An image state outside a metal in a pressing field

The image charge is 1, and its plane lies β = 3 behind the wall, so v = 0.25/(z + 3). In atomic units H = −½ d²/dz² + V on the continuum z > 0, with a hard wall at 0 and V = −v + 0.01z. Enclose E, the lowest level.

Bounds are rounded outwards (lower ones down, upper ones up), and coefficients so as to lower each tangent and raise the parabola. Gaps and percentages come from the printed numbers.

Near 0, v ≈ 1/12 − (1/36)z, and far out v ≈ 0.25/z − 0.75/z². Since V ≥ −0.25/z, the Coulomb level with no nodes, n = 1, gives E ≥ −0.25²/(2·1²) = −1/32. V is convex in 1/z, so it lies above its tangent at z = 4.1, 0.06712 − 0.2515/z. Hence E ≥ 0.06712 − 0.2515²/(2·1²) ≥ 0.03549. V is concave in z², so it lies below the parabola −0.01142 + 0.001224z² that touches at z = 5.5. Its frequency is ω = √0.002448, so E ≤ −0.01142 + 1.5ω ≤ 0.0628.

The positive function ψ = z (z + 13)^(10.66) exp(−0.85z) has
  Hψ/ψ = V − 0.36125 + 0.03/z + 9.881/(z + 13) − 51.4878/(z + 13)².
Interval arithmetic shows that this exceeds 0.0531 everywhere, so by Barta's theorem E does too.
Some values, each from the unrounded v:
z | z·v | V | tangent | parabola | Hψ/ψ
0.2 | 0.0156 | −0.0761 | −1.19 | −0.0114 | 0.166
0.5 | 0.0357 | −0.0664 | −0.436 | −0.0111 | 0.0817
1 | 0.0625 | −0.0525 | −0.184 | −0.0102 | 0.0593
3 | 0.125 | −0.0117 | −0.0167 | −4.04e-4 | 0.0535
4 | 0.143 | 0.00429 | 0.00425 | 0.00816 | 0.0536
5 | 0.156 | 0.0188 | 0.0168 | 0.0192 | 0.0535
8 | 0.182 | 0.0573 | 0.0357 | 0.0669 | 0.0535
10 | 0.192 | 0.0808 | 0.0420 | 0.111 | 0.0548
30 | 0.227 | 0.292 | 0.0587 | 1.09 | 0.134

Temple's E ≥ ⟨H⟩ − variance/(ρ − ⟨H⟩) needs a floor ρ under all but one level. The tangent at z = 6.7, with n = 2, gives 0.126 − 0.5682²/(2·2²) ≥ 0.0856. Counting nodes in a staircase below V gives ρ = 0.1259. The trial φ = z (1 + 0.39z)exp(−0.39z) has Hφ = z (0.22815 − 0.0296595z)exp(−0.39z) + Vφ, so ⟨H⟩ ≈ 0.03259 − 0.03262 + 0.05495 = 0.05492, the first term being kinetic, with variance 1.50e-4. Subtracting 1.50e-4/0.0710 gives E ≥ 0.0528.

Lehmann's and Ritz's bounds from z (1 + αz)exp(−αz), with a geometric sequence of α chosen afresh in each row. The moments (uncertified) are Ritz's, and the variance is that of the mixture with the highest Temple bound. Gaps are relative to the last ⟨v⟩.
functions | first α | ratio | ⟨z⟩ | ⟨v⟩ | variance | lower | upper | gap/⟨v⟩ | seconds, given the α
1 | 0.39 | – | 5.49 | 0.0326 | 1.5e-4 | 0.0528 | 0.0550 | 0.066 | 0.1
2 | 0.46 | 1.3 | 5.29 | 0.0330 | 2.4e-5 | 0.05374 | 0.05409 | 0.011 | 0.02
3 | 0.54 | 1.2 | 5.19 | 0.0332 | 5.5e-6 | 0.053862 | 0.053926 | 0.0019 | 0.02
5 | 0.3 | 1.2 | 5.18 | 0.0332 | 5.5e-6 | 0.0539037 | 0.0539102 | 2.0e-4 | 0.03
8 | 0.3 | 1.2 | 5.18 | 0.0332 | 7.8e-9 | 0.053907288 | 0.053907378 | 2.7e-6 | 0.04
12 | 0.2 | 1.2 | 5.18 | 0.0332 | 1.0e-10 | 0.0539073692 | 0.0539073707 | 4.5e-8 | 0.05

So 0.0539073692 ≤ E ≤ 0.0539073707. Half of the variance comes from z < 5.8 with one function, and from z < 30 with 12. Relative to ⟨v⟩, the earlier lower bounds fall short of the best upper one by 256% (Coulomb), 55% (tangent) and 2.4% (Barta).

Varying the pressing field:
the pressing field | tangent | parabola | lower | upper
0.0035 | 0.00618 | 0.0224 | 0.016016 | 0.016018
0.007 | 0.02279 | 0.04548 | 0.037632 | 0.037633
0.01 | 0.03549 | 0.0628 | 0.053907 | 0.053908
0.014 | 0.0508 | 0.08377 | 0.073645 | 0.073646
0.028 | 0.0976 | 0.14653 | 0.132810 | 0.132812